Tsirelson's bound for a Bell operator with 4 + 4 observables

Hermitian operators Aᵢ on one system and Bⱼ on another all square to 1. Let E₀ be the least mean of H over all such operators and all states. Does the bound for numbers ±1 still hold?
  (a) H = A₁(3B₁ + 3B₂ + 3B₃ + 2B₄) + A₂(3B₁ − 2B₂ − B₄) + A₃(3B₁ + B₂ + 2B₄) + A₄(3B₃ + B₄)
  (b) H = A₁(2B₁ + B₂ + B₃ + 2B₄) + A₂(2B₁ − B₂ − B₄) + A₃(B₁ + B₂ + B₄) + A₄(B₃ + B₄)
  (c) H = A₁(B₁ + B₂ + B₃ + B₄) + A₂(B₁ + B₂ + B₄) + A₃(B₁ − B₂ + B₄) + A₄(B₃ − B₄)

Bounds are rounded outwards (lower ones down, upper ones up). Percentages come from the rounded numbers as printed.

(a) Write H = Σ AᵢCᵢ. With numbers ±1, the best A's give −Σ|Cᵢ|, and B₁ = 1 loses nothing. The signs of the B's give Σ|Cᵢ| = 21 for ++++, 13 for +++−, 13 for ++−+, 9 for ++−−, 17 for +−++, 9 for +−+−, 11 for +−−+, 15 for +−−−. So classically H ≥ −21.

For operators, with braces for anticommutators,
  C₁² = 31 + 9{B₁, B₂} + 9{B₁, B₃} + 6{B₁, B₄} + 9{B₂, B₃} + 6{B₂, B₄} + 6{B₃, B₄}
  C₂² = 14 − 6{B₁, B₂} − 3{B₁, B₄} + 2{B₂, B₄}
  C₃² = 14 + 3{B₁, B₂} + 6{B₁, B₄} + 2{B₂, B₄}
  C₄² = 10 + 3{B₃, B₄}
Weights are chosen roughly in proportion to 1/√⟨Cᵢ²⟩ at a numerical minimum of ⟨H⟩. The anticommutators cancel or fit into squares: W = C₁² + 4C₂² + 2C₃² + 3C₄² = 145 − 9{B₁, B₂} + 9{B₁, B₃} + 6{B₁, B₄} + 9{B₂, B₃} + 18{B₂, B₄} + 15{B₃, B₄} = 241 − [(3/2)(2B₁ + 3B₂ − 3B₃ − 2B₄)² + (9/2)(B₂ + B₃ − 2B₄)² + 15(B₃ − B₄)²] ≤ 241. As ⟨AᵢCᵢ⟩² ≤ ⟨Cᵢ²⟩, Cauchy–Schwarz gives ⟨H⟩² ≤ (1 + 1/4 + 1/2 + 1/3)·241 = 6025/12, and E₀ ≥ −22.4073.

In a singlet, spin components along unit vectors a and b have the mean product −a·b, so an Aᵢ along Cᵢ gives minus its length. With Pauli matrices Z and X, take B₁ = Z, B₂ = (3/5)Z + (4/5)X, B₃ = (4/5)Z + (3/5)X, B₄ = (4/5)Z + (3/5)X. Then
  C₁ = (44/5)Z + (27/5)X, of length √2665/5
  C₂ = Z − (11/5)X, of length √146/5
  C₃ = (26/5)Z + 2X, of length 2√194/5
  C₄ = (16/5)Z + (12/5)X, of length 4
and ⟨H⟩ ≤ −22.3126, which breaks the classical bound.

Hence −22.4073 ≤ E₀ ≤ −22.3126, a gap of 7.2% of the trial state's violation of the classical bound (22.3126 − 21 = 1.3126).

(b) The signs of the B's give Σ|Cᵢ| = 11 for ++++, 5 for +++−, 7 for ++−+, 5 for ++−−, 9 for +−++, 5 for +−+−, 5 for +−−+, 9 for +−−−. So classically H ≥ −11.

For operators,
  C₁² = 10 + 2{B₁, B₂} + 2{B₁, B₃} + 4{B₁, B₄} + {B₂, B₃} + 2{B₂, B₄} + 2{B₃, B₄}
  C₂² = 6 − 2{B₁, B₂} − 2{B₁, B₄} + {B₂, B₄}
  C₃² = 3 + {B₁, B₂} + {B₁, B₄} + {B₂, B₄}
  C₄² = 2 + {B₃, B₄}
Then W = C₁² + 3C₂² + 2C₃² + 3C₄² = 40 − 2{B₁, B₂} + 2{B₁, B₃} + {B₂, B₃} + 7{B₂, B₄} + 5{B₃, B₄} = 68 − [(B₁ + 2B₂ − 2B₃)² + (1/3)(3B₂ + 3B₃ − 5B₄)² + 2(B₂ − B₄)² + (2/3)B₄²] ≤ 68. So ⟨H⟩² ≤ (1 + 1/3 + 1/2 + 1/3)·68 = 442/3, and E₀ ≥ −12.1381.

Take B₁ = Z, B₂ = (3/5)Z + (4/5)X, B₃ = (4/5)Z + (3/5)X, B₄ = (3/5)Z + (4/5)X. Then
  C₁ = (23/5)Z + 3X, of length √754/5
  C₂ = (4/5)Z − (8/5)X, of length 4√5/5
  C₃ = (11/5)Z + (8/5)X, of length √185/5
  C₄ = (7/5)Z + (7/5)X, of length 7√2/5
and ⟨H⟩ ≤ −11.9808, which breaks the classical bound.

Hence −12.1381 ≤ E₀ ≤ −11.9808, a gap of 16% of the trial state's violation of the classical bound (11.9808 − 11 = 0.9808).

(c) The signs of the B's give Σ|Cᵢ| = 8 for ++++, 6 for +++−, 8 for ++−+, 2 for ++−−, 6 for +−++, 4 for +−+−, 6 for +−−+, 4 for +−−−. So classically H ≥ −8.

For operators,
  C₁² = 4 + {B₁, B₂} + {B₁, B₃} + {B₁, B₄} + {B₂, B₃} + {B₂, B₄} + {B₃, B₄}
  C₂² = 3 + {B₁, B₂} + {B₁, B₄} + {B₂, B₄}
  C₃² = 3 − {B₁, B₂} + {B₁, B₄} − {B₂, B₄}
  C₄² = 2 − {B₃, B₄}
Then W = 2C₁² + 3C₂² + 4C₃² + 5C₄² = 39 + {B₁, B₂} + 2{B₁, B₃} + 9{B₁, B₄} + 2{B₂, B₃} + {B₂, B₄} − 3{B₃, B₄} = 64 − [(1/2)(−2B₁ − 2B₂ + 2B₃ + 3B₄)² + (−3B₁ + B₂ + 2B₄)² + (1/2)B₄²] ≤ 64. So ⟨H⟩² ≤ (1/2 + 1/3 + 1/4 + 1/5)·64 = 1232/15, and E₀ ≥ −9.0628.

Take B₁ = Z, B₂ = (4/5)Z + (3/5)X, B₃ = (5/13)Z + (12/13)X, B₄ = (12/13)Z − (5/13)X. Then
  C₁ = (202/65)Z + (74/65)X, of length 2√11570/65
  C₂ = (177/65)Z + (14/65)X, of length √1261/13
  C₃ = (73/65)Z − (64/65)X, of length √377/13
  C₄ = −(7/13)Z + (17/13)X, of length √2
and ⟨H⟩ ≤ −8.9490, which breaks the classical bound.

Hence −9.0628 ≤ E₀ ≤ −8.9490, a gap of 12% of the trial state's violation of the classical bound (8.949 − 8 = 0.949).